Two bosons in a row of four wells, in one dimension

Two bosons (ħ = m = 1) move in the continuum on the whole line, in the potential v(x) = −2/cosh²((x + 3)/0.75) − 3/cosh²((x + 1)/0.75) − 2/cosh²((x − 1)/0.75) − 2.5/cosh²((x − 3)/0.75). They have the Gaussian repulsion w(r) = 4 exp(−r²). E is the lowest level, and E′ the second level.

Bounds, including those on v, orbital energies and Onsager's cost, are rounded outwards (lower ones down, upper ones up). Tabulated gaps come from the printed numbers.

Cutting the line at ±9 with Neumann conditions can only lower E, and v ≥ −0.001 outside. With one or two particles out there, their repulsion dropped and the rest bounded as below, the energy is at least −1.985 − 0.001 = −1.986 or −2 × 0.001 = −0.002. So a lower bound for |x| < 9 holds on the whole line, up to −1.986.

Inside the cuts, orbitals 1 to 4 have energies of at least −1.985, −1.574, −1.195, −0.956. Dropping w gives E ≥ −2 × 1.985 = −3.970.

Onsager: w is positive definite, so the two particles with countercharges 0.3, 0.5, 0.4 and 0.4 at −3, −1, 1 and 3 have energy ≥ 0, self-terms included. In place of their repulsion, v gains 0.3w(|x + 3|) + 0.5w(|x + 1|) + 0.4w(|x − 1|) + 0.4w(|x − 3|), at a cost of ½(2 + 0.3² + 0.5² + 0.4² + 0.4²)w(0) + 0.51w(2) + 0.32w(4) + 0.12w(6) ≤ 5.358. The new levels inside the cuts give E ≥ −2 × 0.363 − 5.358 = −6.084, worse than dropping w.

A preliminary trial state gives E ≤ −3.52. Bazley's inequality w ≥ P[P(w + c)⁻¹P]⁻¹P − c holds for any projection P and shift c > 0. If P keeps the orbital products with energy under the cutoff −3.52 + c, all others stay at or above −3.52, and a finite matrix gives the bound. For the orbitals (1,1) alone, ⟨w⟩ ≈ 2.267 would become 1/0.5987 − 0.5 ≈ 1.170 at c = 0.5. The cutoff −3.02 keeps (1,1), (1,2), (1,3) and (2,2), where 1/(w + 0.5) ≈ [[0.599, −0.226, 0.094, −0.063], [−0.226, 1.772, −0.238, 0.207], [0.094, −0.238, 1.209, −0.034], [−0.063, 0.207, −0.034, 0.784]]. From unrounded entries and orbital energies, H becomes [[−2.699, 0.203, −0.096, 0.085], [0.203, −3.438, 0.102, −0.143], [−0.096, 0.102, −2.825, 0.002], [0.085, −0.143, 0.002, −2.326]], which gives −3.533. The best trial state's main configurations in the first eight orbitals have these uncertified weights.
orbitals | energy | in that matrix's lowest state | in the best trial state
(1,2) | −1.985 − 1.574 = −3.559 | 0.8848 | 0.8719
(1,1) | −2 × 1.985 = −3.970 | 0.0686 | 0.0586
(1,3) | −1.985 − 1.195 = −3.180 | 0.0296 | 0.0399
(2,2) | −2 × 1.574 = −3.148 | 0.0169 | 0.0194
(1,4) | −1.985 − 0.956 = −2.941 | left out | 0.0027
(2,3) | −1.574 − 1.195 = −2.769 | left out | 0.0023
(2,4) | −1.574 − 0.956 = −2.530 | left out | 0.0018
all others | – | 0.0001 | 0.0034

Rayleigh–Ritz with walls at ±9 gives upper bounds, and gaps are relative to w's effect, 0.447.
c | cutoff | Neumann states | lower | upper | gap | time
0.5 | −3.02 | 4 | −3.533 | −3.492 | 9.2% | 20 ms
1.5 | −2.02 | 10 | −3.5240 | −3.5213 | 0.60% | 20 ms
3 | −0.52 | 36 | −3.52329 | −3.52267 | 0.14% | 30 ms
5 | 1.48 | 89 | −3.52315 | −3.52291 | 0.054% | 30 ms
10 | 6.48 | 228 | −3.523073 | −3.523033 | 0.0089% | 60 ms
30 | 26.48 | 761 | −3.5230666 | −3.5230648 | 0.00040% | 0.59 s
At the fixed cutoff 6.48, c = 0.5 gives −3.5233666, c = 5 gives −3.5231038, c = 10 gives −3.5230726 and c = 11 gives only the omitted states' 6.48 − 11 = −4.52. Altogether −3.5230666 ≤ E ≤ −3.5230648. Even without w, the enclosures of the orbital energies would leave a gap of 6.5×10⁻⁷.

The same method encloses the other states.
state | bound without w (inside the cuts) | main orbitals and weight | lower | upper | minus E
second level | −3.559 | (1,4), 54% | −2.9868445 | −2.9868424 | [0.5362203, 0.5362242]
third level | −3.180 | (1,3), 72% | −2.7429434 | −2.7429394 | [0.7801214, 0.7801272]

Other repulsions give:
w | E | E′ − E
0.4 exp(−r²) | [−3.76175, −3.76174] | [0.23408, 0.23410]
exp(−r²) | [−3.58753, −3.58752] | [0.17526, 0.17528]
2 exp(−r²) | [−3.54378, −3.54377] | [0.37537, 0.37539]
6 exp(−r²) | [−3.51286, −3.51285] | [0.59569, 0.59571]